Enclosing the natural occupation numbers of tropone

Tropone, C₇H₆O, is the planar ring C(O)–CH–CH–CH–CH–CH–CH, numbered 1 to 7 in that order, with O8 on C1. The ring atoms lie on a circle in the yz plane, with z pointing from its centre to C1 and numbers increasing from +z towards +y, and outside bonds are radial. Its bonds, and their symmetric copies, are C1–C2 = 1.47, C2–C3 = 1.37, C3–C4 = 1.43, C4–C5 = 1.37, C1–O8 = 1.24 and C–H = 1.09 Å. Ĥ is the Coulomb Hamiltonian of 8 π electrons (48 more are frozen) in 8 orbitals: π₁² π₂² π₃² π₄² of Hartree–Fock (RHF) in cc-pVDZ, and the 4 virtual π combinations closest to the STO-3G space. Its rounded integrals define a finite-basis problem, not the continuum one. Energies are in mEh, with totals counted from E(RHF) = −343.411 Eh. The Fock levels are π₁ −544 (31% on C1), π₂ −470 (24% each on C4 and C5), π₃ −402 (27% each on C3 and C6), π₄ −313, π₅ 132 (23% each on C2 and C7), π₆ 164 (27% on C1), π₇ 397 (26% each on C4 and C5) and π₈ 412 (34% on C1). Percentages are uncertified weights of orbitals on atoms and, below, of vectors in excitations i → a of the RHF determinant (only the largest are listed).

ψ is the lowest of 900 ¹A₁ states (in C₂v), and n₁ ≥ … ≥ n₈ are the eigenvalues of its spin-summed one-electron density matrix. Given sharp floors L under its energy and β under the next level, bound them from the energies E and occupations of trial states φ: configuration interaction truncated by excitation rank. Bounds are rounded outwards. Widths are taken from the printed bounds; other table entries, intermediate steps and diagnostics use unrounded values.

As an exception, sums of occupations come from their rounded bounds. The margin (±) from Weyl's inequality is rounded up.

The second ¹A₁ level (36% π₄ → π₆), rounded down, is β = 149. A verified Cholesky factorization of Ĥ − β plus a rank-one term proves that only ψ lies below it (this step needs the whole matrix, and is not timed below). A converged Temple bound gives L ≈ −100.5022. By Eckart, the angle between φ and ψ has sin²θ ≤ (E − L)/(β − L). Half of any orbital's occupation is a probability, sin²α, and no measurement separates two states by more than their angle, so α moves by at most θ. By min–max this holds for each n_k.

CISD lies 9.1701 above L, so θ ≤ arcsin √(9.1701/249.502) ≈ 0.1930. Its n₅ = 0.0833 has α = 0.2055, so ψ's lies between 2 sin²(0.2055 − θ) and 2 sin²(0.2055 + θ), in [0.0003, 0.3011]. Its n₄ = 1.9206 has α = 1.3703, so ψ's lies between 2 sin²(1.3703 − θ) and 2 sin²(1.3703 + θ), in [1.706, 2]. Weyl's inequality with the trace distance gives only n₅ = 0.0833 ± 0.384, which does not even prove it positive. The last column divides by the uncertified true n₅ = 0.110.
φ | dimension | ms to find φ | E − L | θ ≤ | true θ (uncertified) | n₄ of φ | of ψ | n₅ of φ | of ψ | width/n₅
RHF | 1 | <0.1 | 101 | 0.688 | 0.38 | 2 | [1.194, 2] | 0 | [0, 0.806] | 7.3
CISD | 81 | 1 | 9.17 | 0.193 | 0.095 | 1.9206 | [1.706, 2] | 0.0833 | [0.0003, 0.3011] | 2.7
CISDT | 289 | 8 | 7.83 | 0.179 | 0.083 | 1.9169 | [1.720, 1.999] | 0.0863 | [0.001, 0.286] | 2.6
CISDTQ | 611 | 47 | 0.312 | 0.0354 | 0.013 | 1.8953 | [1.861, 1.925] | 0.1087 | [0.078, 0.144] | 0.60
CISDTQ5 | 819 | 85 | 0.215 | 0.0294 | 0.0099 | 1.8950 | [1.867, 1.920] | 0.1091 | [0.084, 0.138] | 0.49
CISDTQ56 | 891 | 120 | 0.00278 | 0.00335 | 0.00095 | 1.8940 | [1.8910, 1.8971] | 0.1101 | [0.1070, 0.1132] | 0.056

With CISDTQ56's θ ≤ 0.00335:
occupation | φ's natural orbital | in φ | α | in ψ
n₁ | 91% π₁ | 1.9561 | 1.4222 | [1.9541, 1.9581]
n₂ | 91% π₂ | 1.9411 | 1.3984 | [1.9388, 1.9434]
n₃ | 100% π₃ | 1.9270 | 1.3786 | [1.9244, 1.9295]
n₄ | 100% π₄ | 1.8940 | 1.3385 | [1.8910, 1.8971]
n₅ | 100% π₅ | 0.1101 | 0.2368 | [0.1070, 0.1132]
n₆ | 99% π₆ | 0.0887 | 0.2122 | [0.0860, 0.0916]
n₇ | 100% π₇ | 0.0430 | 0.1472 | [0.0411, 0.0450]
n₈ | 99% π₈ | 0.0398 | 0.1415 | [0.0379, 0.0417]

The weak occupations, from n₅ on, add up to [0.272, 0.292], while 8 less the others gives [0.271, 0.292]. Between 0.02 and 1.98, a common rule for choosing active orbitals, lie n₁ to n₈, and provably no others. Lowering L by 0.1 would widen n₅ to [0.092, 0.130], by 1 to [0.059, 0.175] and by 10 to [0.003, 0.355].